Weighted clusters for the mixed-field Ising antiferromagnet on the triangular kagome lattice, J = (1, 1), g = 2, h = 1.2

Spins 1/2 with Pauli matrices X, Y, Z sit on the infinite triangular kagome lattice (a kagome lattice with a small triangle set into each triangle). Its 2D cell has nine sites (A1 to A3, B1 to B6), and B5(0,−1) is B5 shifted by (0,−1) cells. Each cell's 18 bonds form two symmetry classes:
class 1, J₁ = 1: A1–B1, A1–B3, A1–B5(0,−1), A1–B6(0,−1), A2–B1, A2–B2, A2–B4, A2–B5, A3–B2, A3–B3, A3–B4(−1,0), A3–B6(−1,0) (making a connected net)
class 2, J₂ = 1: B1–B2, B1–B3, B2–B3, B4–B5, B4–B6, B5–B6 (making triangles)
H = Σ J ZᵢZⱼ − h Σ Xᵢ − g Σ Zᵢ counts each bond once, with g = 2 and h = 1.2. Bound the ground-state energy per site, e.

Bounds are rounded outwards (lower ones down, upper ones up). Gaps and percentages come from the printed numbers.

Let z₁, z₂ be the means of ⟨ZZ⟩ over each class, x(A), x(B) those of ⟨X⟩ over each letter's sites and m(A), m(B) those of ⟨Z⟩ over each letter's sites. Then e = (4/3)z₁ + (2/3)z₂ − 0.4 x(A) − 0.8 x(B) − (2/3)m(A) − (4/3)m(B). A site's X term anticommutes with its half of its bonds plus its Z term, of norm 4 at an A site and 4 at a B site. Their squares add, so e ≥ −(1/3)√(1.2² + 4²) − (2/3)√(1.2² + 4²) ≥ −4.1762.

Any state bounds e from above. These repeat a unit along the given cell vectors, perhaps with commuting or disjoint gates on top, so that interval arithmetic can evaluate them on the infinite lattice.
optimized unit | repeated by | e ≤
nine unentangled spins | (1,0) (0,1) | −1.6883
nine spins with 18 commuting gates exp(−iθSᶻSᶻ), one a bond, in local axes | (1,0) (0,1) | −1.7584
one 16-site and one 11-site cluster | (1,1) (1,−2) | −1.7614
one 15-site and one 12-site cluster joined by three 4-site gates | (1,0) (1,−3) | −1.7930

For Anderson's cluster bound, spread one cell's total couplings, 12 for z₁, 6 for z₂, −3.6 for x(A), −7.2 for x(B), −6 for m(A) and −12 for m(B), over the matching terms in a cluster, to make an operator W. Averaged over its symmetry copies, ⟨W⟩ = 9e in the ground state, so e ≥ λ/9 for its lowest eigenvalue λ. The weights can be tuned, and other terms added with weights that cancel over equivalent places, since neither changes that average. These are six of 47 clusters tried with tuned weights, each the best trade-off of bound and simplicity in its size range, except IV, picked as a weaker contrast:
I, B1 with its four neighbours: B1, B2, B3, A1, A2
II, a class-1 bond with four of its five neighbours and one further site: A1, B1, B3, B2, A2, B6(0,−1), A3
III, B1 with its four neighbours and four further sites: B1, B2, B3, A3, B4(−1,0), B6(−1,0), B5(−1,0), A1, A2
IV, A1 with its four neighbours and four further sites: A1, B1, B3, B5(0,−1), B6(0,−1), A2, A3, A2(0,−1), A3(1,−1)
V, A1 with its four neighbours and six further sites: A1, B1, B3, B5(0,−1), B6(0,−1), B2, B4(0,−1), A2, A3, A2(0,−1), A3(1,−1)
VI, a class-2 triangle with its three neighbours and six further sites: B1, B2, B3, A1, A2, A3, B4, B5, B4(−1,0), B5(0,−1), B6(−1,0), B6(0,−1)

The table has certified lower bounds on e, with the number of free weights in brackets. The gap is from a row's best bound to the best trial state's energy, relative to that energy's magnitude, 1.7930.
cluster | sites | bonds by class | equal weights | tuned weights | added pair terms | added three-site terms | gap | seconds
I | 5 | 4+3 | −1.9042 | −1.8564 (4) | −1.8416 (12) | −1.8400 (34) | 2.6% | 0.1
II | 7 | 7+3 | −2.0043 | −1.8297 (18) | −1.8196 (74) | not run | 1.5% | 0.9
III | 9 | 8+6 | −1.9762 | −1.8127 (14) | −1.8051 (60) | not run | 0.67% | 4
IV | 9 | 8+2 | −1.9856 | −1.8741 (3) | −1.8525 (12) | −1.8505 (34) | 3.2% | 2
V | 11 | 12+6 | −1.8975 | −1.8070 (7) | −1.8030 (29) | not run | 0.56% | 2
VI | 12 | 12+6 | −1.8663 | −1.8052 (4) | −1.8042 (13) | not run | 0.62% | 13
On V, tuned weights close 87% of the gap from −1.8975 and added pair terms 3.8%. The 7 sites of II beat the 9 of IV by 0.0309.

Number the sites of VI from 1 to 12. Each row's terms share its weight evenly.
for | terms | equal weight | mean in a ground state of that W | tuned weight
z₁ | 1–4, 1–5, 2–5, 2–6, 3–4, 3–6 | 6 | −0.206 | 9.42
z₁ | 4–10, 4–12, 5–7, 5–8, 6–9, 6–11 | 6 | −0.102 | 2.58
z₂ | 1–2, 1–3, 2–3 | 3 | −0.205 | 5.6
z₂ | 7–8, 9–11, 10–12 | 3 | −0.051 | 0.4
x(A) | 4, 5, 6 | −3.6 | 0.743 | −3.6
x(B) | 1, 2, 3 | −2.4 | 0.752 | −7.1
x(B) | 7, 8, 9, 10, 11, 12 | −4.8 | 0.807 | −0.1
m(A) | 4, 5, 6 | −6 | 0.315 | −6
m(B) | 1, 2, 3 | −4 | 0.191 | −10.85
m(B) | 7, 8, 9, 10, 11, 12 | −8 | 0.397 | −1.15
Equal weights let m(B) be 0.191 on site 1 but 0.397 on the equivalent site 7. Tuning gives these two terms the weights −3.6 and −0.19, and both means become 0.378 in a mixture of the tuned W's lowest states. With these rounded weights, interval Cholesky factorization proves W ≥ −16.2465, so e ≥ −1.8052.

That optimum still tells apart operators that the lattice makes equivalent. Added terms equalize the set below, the best of up to four tried, using one of the nine further free weights.
added terms | mean beforehand | weight
X₁X₂, X₁X₃, X₂X₃ | 0.636 | −0.105
X₇X₈, X₉X₁₁, X₁₀X₁₂ | 0.715 | 0.105
The ten earlier weights are now 9.338, 2.662, 5.558, 0.442, −3.6, −6.937, −0.263, −6, −10.791, −1.209. With this rounding, W ≥ −16.2418, so e ≥ −1.8047, a gain of 0.0005. The table's −1.8042 comes from a separate certificate, with all 13 free weights tuned to seven decimals.

The best lower bound is the table's entry for V with added pair terms, whose certificate isn't printed. So −1.8030 ≤ e ≤ −1.7930, which is 0.1047 to 0.1147 below the unentangled state's −1.6883. Diagonalizing 9 sites with periods (1,0) (0,1) gives an uncertified −1.8047, which the lower bound rules out for the infinite lattice.
uncertified mean | optimum of cluster V | best trial state | difference × coefficient in e
z₁ | −0.1762 | −0.1404 | 0.0477
z₂ | −0.0058 | −0.0226 | −0.0112
x(A) | 0.8033 | 0.8197 | −0.0066
x(B) | 0.7774 | 0.7960 | −0.0149
m(A) | 0.1856 | 0.2193 | −0.0225
m(B) | 0.3729 | 0.3599 | 0.0173
The last column adds up to 0.0098, which differs from cluster V's gap of 0.0100 owing to rounding.

Retuning cluster V, without added terms, at other values of g gives these bounds, beside some of its uncertified means:
g | e ≥ | m(A) | m(B)
0.5 | −1.5072 | 0.03 | 0.11
1 | −1.5693 | 0.07 | 0.21
1.5 | −1.6701 | 0.12 | 0.30
2.5 | −1.9798 | 0.29 | 0.43
3 | −2.1910 | 0.40 | 0.50
4 | −2.7425 | 0.63 | 0.65
Used as a trial state at another g, the original ground state has energy e + (−(1/3)m(A) − (2/3)m(B))(g − 2), which can't be below that row's bound. Since e ≤ −1.7930, g = 2.5 gives (1/3)m(A) + (2/3)m(B) ≤ (−1.9798 + 1.7930)/(−0.5) ≤ 0.374 and g = 1.5 gives (1/3)m(A) + (2/3)m(B) ≥ (−1.6701 + 1.7930)/0.5 ≥ 0.245.